Ground-state energy of a 6:2:1 mixture of point ions with Z = 3, 8 and 20 in 2 dimensions

Classical point ions of the species P, Q and R, with charges Z = 3, 8 and 20, fill a plane in the proportions 6:2:1. The pair energy is Z_i Z_j/r. A rigid background of charge density −1 neutralizes them, so a formula unit takes the area 54. Bound E₀, the infimum of the energy per formula unit P₆Q₂R over all periodic arrangements, with any cell.

Bounds are rounded outwards (lower ones down, upper ones up). Gaps and other differences come from the printed bounds.

Write 1/r = ∫ exp(−τr²) dτ/√(πτ). Each Gaussian is nonnegative and so is its transform, so it contributes at least the larger of 0 and ½[54π/τ − 582], from the mean density and ΣZ² = 582, before the background removes the first term. They cross at τ = (9/97)π. Integrating gives Onsager's smearing bound, E₀ ≥ −2 × 582 × √(9/97) ≥ −354.6.

Neutral crystals can coexist as thick slabs, and their energies add. The table gives Ewald energies per particle. It has the pure crystals and the best compounds tried (overall or for this composition), whose free parameters are tuned within a range.
formula | structure type | if unmixed | change | value, at most
P | triangular | – | – | −10.18713
Q | triangular | – | – | −44.36140
R | triangular | – | – | −175.35386
PR | checkerboard | −92.77050 | −0.49 | −93.26190
PR₂ | double rows (b/a = 3.73) | −120.29828 | −0.34 | −120.63506
P₂R | double rows (b/a = 2.33) | −65.24271 | −0.51 | −65.74780
P₂R | centred honeycomb | −65.24271 | −0.43 | −65.67511
P₄Q | squares in squares | −17.02198 | −0.054 | −17.07615
P₄R | squares in squares | −43.22048 | −0.42 | −43.64249
P₆R | triangles in triangles | −33.78238 | −0.38 | −34.16448
The lowest combination with the right composition is 2 Q + P₆R, with E ≤ −327.874. Here P₆R is p6mm with a = 6.624, R at (0, 0), P at (0.426, 0.852).

More generally, replace each pair energy by a smooth h_ij(r) that is no larger. If the matrix of Fourier transforms ĥ_ij(k) is positive semidefinite, the sum of h over all pairs and self-pairs is a sum of squares over k, so keeping k = 0 alone gives E₀ ≥ [Σ n_i n_j ∫(h_ij − v_ij)/54 − Σ n_i h_ii(0)]/2, where n = 6, 2, 1 and v_ij is the true pair energy. A semidefinite program takes h_ij as a Gaussian-smoothed pair energy plus a polynomial in r² times a Gaussian, and interval arithmetic verifies it. Its dual is the relaxed optimum, a set of neighbour shells (uncertified, and counted only above 0.02 neighbours) that no crystal need have. The table has the nearest shell of the pairs with R. Gaps are relative to the size of the upper bound.
method | R around P | R around Q | R around R | lower bound | gap | seconds (per Gaussian width)
Gaussians | – | – | – | −354.6 | 8.2% | –
degree 3 | 2.26 at 3.71 | 15.3 at 4.82 | – | −329.53 | 0.51% | 1.2
degree 7 | 1.63 at 3.29 | 0.53 at 3.99 | – | −328.527 | 0.20% | 1.9
degree 15 | 1.68 at 3.26 | 2.79 at 5.42 | 3.59 at 6.17 | −328.453 | 0.18% | 3.9
degree 25 | 1.57 at 3.26 | 0.28 at 3.91 | 2.51 at 6.18 | −328.445 | 0.17% | 8.8
So −328.445 ≤ E₀ ≤ −327.874. For comparison, Q has 6 Q around Q at 3.04; P₆R has 1 P around P at 1.70, 2 R around P at 3.42 and 6 R around R at 6.62.

Do the species mix? For one species with Z = 1 at density 1, the same method proves an energy ε of at least −1.9605158 per particle. By scaling, a fully separated state, whatever its crystals, has E ≥ Σ n Z^(3/2) ε ≥ −325.200, and the pure crystals above give E ≤ −325.199. The combination above is lower, so mixing saves between 2.674 and 3.246 per formula unit.